Frustration among nine commuting Pauli strings on five qubits

Each site has a spin ½ with Pauli matrices X, Y, Z, and a string is a product of these. Using the relations among its commuting terms, find the lowest eigenvalue E₀ of
  (a) H = Y₁X₃ − Z₂X₄ − Z₁Y₃Y₅ − Y₁X₄X₅ + Y₂Z₄Y₅ − X₃X₄X₅ + X₁Y₂Z₃Z₄ + Z₁X₂Y₃Y₄ − Y₁X₂Z₄Z₅
  (b) H = 2X₁X₃ + 2Z₂X₄ − X₁Z₂Z₅ + 2X₁X₄Z₅ + X₂Y₄Y₅ − X₁Z₂X₃X₄ − Y₁X₂Z₃Y₄ + 2Y₁Z₂Y₃X₅ − 2X₁Y₂Y₄X₅
  (c) H = −Y₁Z₃ − Z₂X₄ − Y₁X₄X₅ + Z₂Z₃X₅ + Z₃X₄X₅ − Z₁Z₂X₃Z₅ − Y₁Y₂Y₄Z₅ + Y₁X₂Z₄Z₅ − Y₂Z₃Y₄Z₅
  (d) H = −4X₂Z₄ − 3X₁Z₃Y₅ − 2Y₁Z₄Z₅ − 4X₂Y₃Z₅ + 2Y₂X₄Y₅ − 2Z₂Y₄Y₅ + 5Y₃Z₄Z₅ − 3Z₁X₂Z₃X₅ − 5Y₁Y₂Y₄X₅

(a) Give each string the sign that H favours: g₁ = −Y₁X₃, g₂ = Z₂X₄, g₃ = Z₁Y₃Y₅, g₄ = Y₁X₄X₅, g₅ = −Y₂Z₄Y₅, g₆ = X₃X₄X₅, g₇ = −X₁Y₂Z₃Z₄, g₈ = −Z₁X₂Y₃Y₄, g₉ = Y₁X₂Z₄Z₅. With the projectors uₖ = (1 − gₖ)/2,
  H = −9 + 2u₁ + 2u₂ + 2u₃ + 2u₄ + 2u₅ + 2u₆ + 2u₇ + 2u₈ + 2u₉.

Where a product is −1, at least one factor is −1. Among the frustrated products are
  g₁g₄g₆ = (−X₃X₄X₅)(X₃X₄X₅) = −1, so u₁ + u₄ + u₆ ≥ 1
  g₂g₃g₅g₈ = (Z₁Z₂Y₃X₄Y₅)(−Y₂Z₄Y₅)(−Z₁X₂Y₃Y₄) = (Z₁X₂Y₃Y₄)(−Z₁X₂Y₃Y₄) = −1, so u₂ + u₃ + u₅ + u₈ ≥ 1
With weights 2 and 2 they add up to 2u₁ + 2u₂ + 2u₃ + 2u₄ + 2u₅ + 2u₆ + 2u₈ ≥ 4. No coefficient exceeds H's, so E₀ ≥ −9 + 4 = −5.

The strings g₁, g₂, g₃, g₄ and g₅ are independent, so some state has g₁ = g₂ = g₃ = g₅ = 1, g₄ = −1. In it
  g₆ = −g₁g₄ = 1
  g₇ = g₁g₃g₅ = 1
  g₈ = −g₂g₃g₅ = −1
  g₉ = −g₂g₄g₅ = 1
It pays for g₄ and g₈, and has energy −9 + 2 + 2 = −5. The bounds meet, so E₀ = −5.

(b) Let g₁ = −X₁X₃, g₂ = −Z₂X₄, g₃ = X₁Z₂Z₅, g₄ = −X₁X₄Z₅, g₅ = −X₂Y₄Y₅, g₆ = X₁Z₂X₃X₄, g₇ = Y₁X₂Z₃Y₄, g₈ = −Y₁Z₂Y₃X₅, g₉ = X₁Y₂Y₄X₅. Then
  H = −14 + 4u₁ + 4u₂ + 2u₃ + 4u₄ + 2u₅ + 2u₆ + 2u₇ + 4u₈ + 4u₉.

Among the frustrated products are
  g₃g₅g₉ = (−X₁Y₂Y₄X₅)(X₁Y₂Y₄X₅) = −1, so u₃ + u₅ + u₉ ≥ 1
  g₁g₇g₈g₉ = (−Z₁X₂Y₃Y₄)(−Y₁Z₂Y₃X₅)(X₁Y₂Y₄X₅) = (−X₁Y₂Y₄X₅)(X₁Y₂Y₄X₅) = −1, so u₁ + u₇ + u₈ + u₉ ≥ 1
With weights 2 and 2 they add up to 2u₁ + 2u₃ + 2u₅ + 2u₇ + 2u₈ + 4u₉ ≥ 4, so E₀ ≥ −14 + 4 = −10.

The strings g₁, g₂, g₃, g₅ and g₇ are independent, so some state has g₁ = g₂ = g₃ = g₅ = g₇ = 1. In it
  g₄ = g₂g₃ = 1
  g₆ = g₁g₂ = 1
  g₈ = g₁g₃g₅g₇ = 1
  g₉ = −g₃g₅ = −1
It pays for g₉, and has energy −14 + 4 = −10. The bounds meet, so E₀ = −10.

(c) Let g₁ = Y₁Z₃, g₂ = Z₂X₄, g₃ = Y₁X₄X₅, g₄ = −Z₂Z₃X₅, g₅ = −Z₃X₄X₅, g₆ = Z₁Z₂X₃Z₅, g₇ = Y₁Y₂Y₄Z₅, g₈ = −Y₁X₂Z₄Z₅, g₉ = Y₂Z₃Y₄Z₅. Then
  H = −9 + 2u₁ + 2u₂ + 2u₃ + 2u₄ + 2u₅ + 2u₆ + 2u₇ + 2u₈ + 2u₉.

Among the frustrated products are
  g₁g₃g₅ = (Z₃X₄X₅)(−Z₃X₄X₅) = −1, so u₁ + u₃ + u₅ ≥ 1
  g₂g₇g₈ = (Y₁X₂Z₄Z₅)(−Y₁X₂Z₄Z₅) = −1, so u₂ + u₇ + u₈ ≥ 1
With weights 2 and 2 they add up to 2u₁ + 2u₂ + 2u₃ + 2u₅ + 2u₇ + 2u₈ ≥ 4, so E₀ ≥ −9 + 4 = −5.

The strings g₁, g₂, g₃, g₆ and g₇ are independent, so some state has g₁ = g₂ = g₆ = g₇ = 1, g₃ = −1. In it
  g₄ = −g₁g₂g₃ = 1
  g₅ = −g₁g₃ = 1
  g₈ = −g₂g₇ = −1
  g₉ = g₁g₇ = 1
It pays for g₃ and g₈, and has energy −9 + 2 + 2 = −5. The bounds meet, so E₀ = −5.

(d) Let g₁ = X₂Z₄, g₂ = X₁Z₃Y₅, g₃ = Y₁Z₄Z₅, g₄ = X₂Y₃Z₅, g₅ = −Y₂X₄Y₅, g₆ = Z₂Y₄Y₅, g₇ = −Y₃Z₄Z₅, g₈ = Z₁X₂Z₃X₅, g₉ = Y₁Y₂Y₄X₅. Then
  H = −30 + 8u₁ + 6u₂ + 4u₃ + 8u₄ + 4u₅ + 4u₆ + 10u₇ + 6u₈ + 10u₉.

Among the frustrated products are
  g₁g₄g₇ = (Y₃Z₄Z₅)(−Y₃Z₄Z₅) = −1, so u₁ + u₄ + u₇ ≥ 1
  g₃g₅g₉ = (−Y₁Y₂Y₄X₅)(Y₁Y₂Y₄X₅) = −1, so u₃ + u₅ + u₉ ≥ 1
With weights 8 and 4 they add up to 8u₁ + 4u₃ + 8u₄ + 4u₅ + 8u₇ + 4u₉ ≥ 12, so E₀ ≥ −30 + 12 = −18.

The strings g₁, g₂, g₃, g₄ and g₅ are independent, so some state has g₁ = g₂ = g₅ = 1, g₃ = g₄ = −1. In it
  g₆ = g₁g₅ = 1
  g₇ = −g₁g₄ = 1
  g₈ = −g₁g₂g₃ = 1
  g₉ = −g₃g₅ = 1
It pays for g₃ and g₄, and has energy −30 + 4 + 8 = −18. The bounds meet, so E₀ = −18.